Spin-3/2 Ising model on the simple cubic lattice, with J₁, J₂, J₃ and D

The infinite simple cubic lattice consists of the integer points (x, y, z), with metric R² = x² + y² + z². Each site has a doubled spin S = ±1 or ±3, and H = Σ J SᵢSⱼ + Σ D Sᵢ², counting each pair once, with couplings labelled by symmetry class.

class | R² | example | pairs per site
1 | 1 | (0,0,0) to (1,0,0) | 3
2 | 2 | (0,0,0) to (1,1,0) | 6
3 | 3 | (0,0,0) to (1,1,1) | 4

Bound the ground-state energy per site, E₀, for (J₁, J₂, J₃, D) = (3, 1, 1, −2), (3, 1, −1, 1), (4, 2, −1, 13), (−8, 3, −3, 26), (10, 4, 2, 27), (3, 2, 2, 14) and (3, 2, 1, 1).

With spatial averages Q = ⟨S²⟩ and C = ⟨SᵢSⱼ⟩, the energy per site is E = 3J₁C₁ + 6J₂C₂ + 4J₃C₃ + DQ. An inequality that holds in every state of a small cluster can be averaged over all the cluster's symmetry images. That makes it a linear constraint on these moments in any configuration, periodic or not. Below, a, b, c, … are the values on a cluster's sites, in order, and brackets give the classes of their pairs. Each step adds a constraint that the last optimum violates, and minimizes E again. The steps were picked from a wider search, with the final certificate known.

For (3, 1, 1, −2), E = −2Q + 9C₁ + 6C₂ + 4C₃. Term by term, E ≥ −189 at the moments (Q, C₁, C₂, C₃) = (9, −9, −9, −9).
On the right triangle a (0,0,0), b (1,0,0), c (0,1,0) [ab, ac in class 1; bc in 2], ⟨(a+b+c)²⟩ = 3Q + 4C₁ + 2C₂ ≥ 1, as the sum is odd, so L₁ = −1 + 3Q + 4C₁ + 2C₂ ≥ 0. It was −28 at the last optimum; now linear programming gives E ≥ −126 at (9, −2, −9, −9).
On the right triangle a (0,0,0), b (1,1,0), c (0,0,1) [ac in 1; ab in 2; bc in 3], (a+b+c)² ≥ 1 gives L₂ = −1 + 3Q + 2C₁ + 2C₂ + 2C₃ ≥ 0. It was −14; now E ≥ −105 at (9, −9, 5, −9).
On the sites of L₂, (2a+2b+3c)² ≥ 1 gives L₃ = −1 + 17Q + 12C₁ + 8C₂ + 12C₃ ≥ 0. It was −24; now E ≥ −102 at (9, −6, −1, −6).
On the rectangle a (0,0,0), b (1,1,0), c (0,0,1), d (1,1,1) [ac, bd in 1; ab, cd in 2; ad, bc in 3], ⟨(a+b+c+d)²⟩ = 4Q + 4C₁ + 4C₂ + 4C₃, so L₄ = Q + C₁ + C₂ + C₃ ≥ 0. It was −4; now E ≥ −89 at (9, −9, 5, −5).
On the square a (0,0,0), b (1,0,0), c (0,1,0), d (1,1,0) [ab, ac, bd, cd in 1; ad, bc in 2], ⟨(a+b+c+d)²⟩ = 4Q + 8C₁ + 4C₂, so L₅ = Q + 2C₁ + C₂ ≥ 0. It was −4; now E ≥ −81 at (9, −9, 9, −9).
The certificate is E + 81 = 4L₄ + 2L₅ + 8(9 − Q) + (9 + C₁), in which no term is negative. From above, a search of periodic cells suggests S = −3 where x + y + z ≡ 0 mod 2; otherwise S = +3 (2-site cell). Per cell SᵢSⱼ sums to −54 over 6, 108 over 12 and −72 over 8 pairs, which matches the optimum, so E₀ = −81.
Relative to the ordering energy (a uniformly random configuration’s energy minus this one’s), −10 + 81 = 71, the gap went 152%, 63%, 34%, 30%, 11%, 0, and dropping one constraint reopens it to 15% (L₄) or 11% (L₅). For general couplings the multipliers are 4J₃ on L₄, 6J₂ − 4J₃ on L₅, 6J₂ − D on (9 − Q) and 3J₁ − 12J₂ + 4J₃ on (9 + C₁). Varying J₃ alone, the proof holds for 3/4 ≤ J₃ ≤ 3/2.

For (3, 1, −1, 1), E = Q + 9C₁ + 6C₂ − 4C₃. With L₁ to L₅, E ≥ −81 at (9, 0, −9, 9).
On (1,0,0), (0,1,0), (0,0,1) [all pairs in class 2], (a+b+c)² ≥ 1 gives L₆ = −1 + 3Q + 6C₂ ≥ 0. It was −28; now E ≥ −74 at (9, −7/3, −13/3, 9).
On the sites of L₄, ⟨(a+b−c−d)²⟩ = 4Q − 4C₁ + 4C₂ − 4C₃, so L₇ = Q − C₁ + C₂ − C₃ ≥ 0. It was −2; now E ≥ −72 at (9, −3, −3, 9).
The certificate is E + 72 = 5L₅ + L₇ + 5(9 − Q) + 3(9 − C₃). Take S = −3 where y + z ≡ 0 mod 2; otherwise S = +3 (2-site cell). Per cell SᵢSⱼ sums to −18 over 6, −36 over 12 and 72 over 8 pairs, which matches the optimum, so E₀ = −72.
Relative to the ordering energy, 5 + 72 = 77, the gap went 12%, 2.6%, 0, and dropping one constraint reopens it to 26% (L₅) or 2.6% (L₇). The simpler choice of S = +1 everywhere has moments (1, 1, 1, 1), so the certificate's nonzero terms are L₅ = 4, 9 − Q = 8 and 9 − C₃ = 8, and it lies 5·4 + 5·8 + 3·8 = 84 above the lower bound.

For (4, 2, −1, 13), E = 13Q + 12C₁ + 12C₂ − 4C₃. With L₁ to L₇, E ≥ 1 at (1, −3, 5, 9).
The certificate is E − 1 = 8L₅ + 4L₇ + (−1 + Q). Take S = −1 where y + z ≡ 0 mod 2; otherwise S = +1 (2-site cell). Per cell SᵢSⱼ sums to −2 over 6, −4 over 12 and 8 over 8 pairs, and the moments are (1, −1/3, −1/3, 1), so E₀ = 1.
Relative to the ordering energy, 65 − 1 = 64, dropping one constraint reopens the gap to 38% (L₅) or 50% (L₇). The simpler choice of S = +1 everywhere has moments (1, 1, 1, 1), so the certificate's nonzero term is L₅ = 4, and it lies 8·4 = 32 above the lower bound.

For (−8, 3, −3, 26), E = 26Q − 24C₁ + 18C₂ − 12C₃. With L₁ to L₇, E ≥ −96 at (1, 9, −1/3, −25/3).
On (0,0,0), (1,0,0) [in class 1], ⟨(a−b)²⟩ = 2Q − 2C₁, so L₈ = Q − C₁ ≥ 0. It was −8; now E ≥ −8 at (9, 9, −13/3, −13/3).
On the sites of L₁, (b+c−a)² ≥ 1 gives L₉ = −1 + 3Q − 4C₁ + 2C₂ ≥ 0. It was −56/3; now E ≥ 8 at (1, 1, 1, 1).
The certificate is E − 8 = 12L₇ + 3L₉ + 5(−1 + Q). Take S = +1 everywhere. Per cell SᵢSⱼ sums to 3 over 3, 6 over 6 and 4 over 4 pairs, which matches the optimum, so E₀ = 8.
Relative to the ordering energy, 130 − 8 = 122, the gap went 85%, 13%, 0, and dropping one constraint reopens it to 85% (L₇) or 13% (L₉). For general couplings the multipliers are −4J₃ on L₇, −3J₁ − 12J₂ − 4J₃ on L₈, 3J₂ + 2J₃ on L₉ and 3J₁ + 3J₂ + 2J₃ + D on (−1 + Q). Varying J₂ alone, the proof holds for 2 ≤ J₂ ≤ 3.

For (10, 4, 2, 27), E = 27Q + 30C₁ + 24C₂ + 8C₃. With L₁ to L₉, E ≥ 19/3 at (1, −1/3, −1/3, −1/3).
On a (0,0,0), b (1,0,0), c (0,1,0), d (1,1,0), e (0,0,1) [ab, ac, ae, bd, cd in 1; ad, bc, be, ce in 2; de in 3], ⟨(a+b+c+d+e)²⟩ = 5Q + 10C₁ + 8C₂ + 2C₃ ≥ 1, so L₁₀ = −1 + 5Q + 10C₁ + 8C₂ + 2C₃ ≥ 0. It was −8/3; now E ≥ 13 at (1, −1, 1, −1).
The certificate is E − 13 = (1/8)L₃ + L₄ + (11/4)L₁₀ + (81/8)(−1 + Q). Take S = −1 where x + y + z ≡ 0 mod 2; otherwise S = +1 (2-site cell). Per cell SᵢSⱼ sums to −6 over 6, 12 over 12 and −8 over 8 pairs, which matches the optimum, so E₀ = 13.
Relative to the ordering energy, 135 − 13 = 122, the gap went 5.5%, 0, and dropping one constraint reopens it to 5.5% (L₁₀). Dropping just L₃ or L₄ costs nothing. As C₁ = −1 + (3/16)L₃ − (5/2)L₄ + (1/8)L₁₀ − (21/16)(−1 + Q), any configuration within ε of E₀ has −1 − (5/2)ε ≤ C₁ ≤ −1 + (3/2)ε.

For (3, 2, 2, 14), E = 14Q + 9C₁ + 12C₂ + 8C₃. With L₁ to L₁₀, E ≥ 14/3 at (1, 0, −1/3, −2/3).
On a (0,0,0), b (0,1,0), c (1,1,0), d (0,0,1), e (1,0,1) [ab, ad, bc, de in 1; ac, ae, bd, ce in 2; be, cd in 3], ⟨(a+b+c+d+e)²⟩ = 5Q + 8C₁ + 8C₂ + 4C₃ ≥ 1, so L₁₁ = −1 + 5Q + 8C₁ + 8C₂ + 4C₃ ≥ 0. It was −4/3; now E ≥ 5 at (1, 1/3, −1/3, −1).
The certificate is E − 5 = 7L₄ + (1/2)L₆ + (1/4)L₁₁ + (17/4)(−1 + Q). Take S = −1 where z ≡ 0 mod 2; otherwise S = +1 (2-site cell). Per cell SᵢSⱼ sums to 2 over 6, −4 over 12 and −8 over 8 pairs, which matches the optimum, so E₀ = 5.
Relative to the ordering energy, 70 − 5 = 65, the gap went 0.51%, 0, and dropping one constraint reopens it to 0.51% (L₁₁). Dropping just L₄ or L₆ costs nothing. As C₂ = −1/3 + (1/6)L₆ − (1/2)(−1 + Q), any configuration within ε of E₀ has −1/3 − (2/17)ε ≤ C₂ ≤ −1/3 + (1/3)ε.

For (3, 2, 1, 1), E = Q + 9C₁ + 12C₂ + 4C₃. With L₁ to L₁₁, E ≥ −478/9 at (9, −7/9, −13/3, −7/9).
On the octahedron a (0,0,0), b (0,1,0), c (1,1,0), d (0,0,1), e (1,0,1), f (1,1,1) [ab, ad, bc, cf, de, ef in 1; ac, ae, bd, bf, ce, df in 2; af, be, cd in 3], ⟨(a+b+c+d+e+f)²⟩ = 6Q + 12C₁ + 12C₂ + 6C₃, so L₁₂ = Q + 2C₁ + 2C₂ + C₃ ≥ 0. It was −2; now E ≥ −412/9 at (9, −13/9, −13/3, 23/9).
On a (0,0,0), b (1,0,0), c (0,1,0), d (1,1,0), e (0,0,1), f (1,0,1), g (0,1,1) [ab, ac, ae, bd, bf, cd, cg, ef, eg in 1; ad, af, ag, bc, be, ce, df, dg, fg in 2; bg, cf, de in 3], ⟨(a+b+c+2d+e+2f+2g)²⟩ = 16Q + 30C₁ + 42C₂ + 12C₃, so L₁₃ = 8Q + 15C₁ + 21C₂ + 6C₃ ≥ 0. It was −76/3; now E ≥ −36 at (9, 3, −3, −9).
The certificate is E + 36 = (3/4)L₁₂ + (1/2)L₁₃ + (15/4)(9 − Q) + (1/4)(9 + C₃). Take S = −3 where z ≡ 0 mod 2; otherwise S = +3 (2-site cell). Per cell SᵢSⱼ sums to 18 over 6, −36 over 12 and −72 over 8 pairs, which matches the optimum, so E₀ = −36.
Relative to the ordering energy, 5 + 36 = 41, the gap went 42%, 24%, 0, and dropping one constraint reopens it to 2.4% (L₁₂) or 24% (L₁₃). For general couplings the multipliers are (21J₁ − 30J₂)/4 on L₁₂, (2J₂ − J₁)/2 on L₁₃, (5J₁ + 2J₂ − 4D)/4 on (9 − Q) and (6J₂ + 16J₃ − 9J₁)/4 on (9 + C₃). Varying J₃ alone, the proof holds for J₃ ≥ 15/16.

The searches whose results were kept took 0.3 s.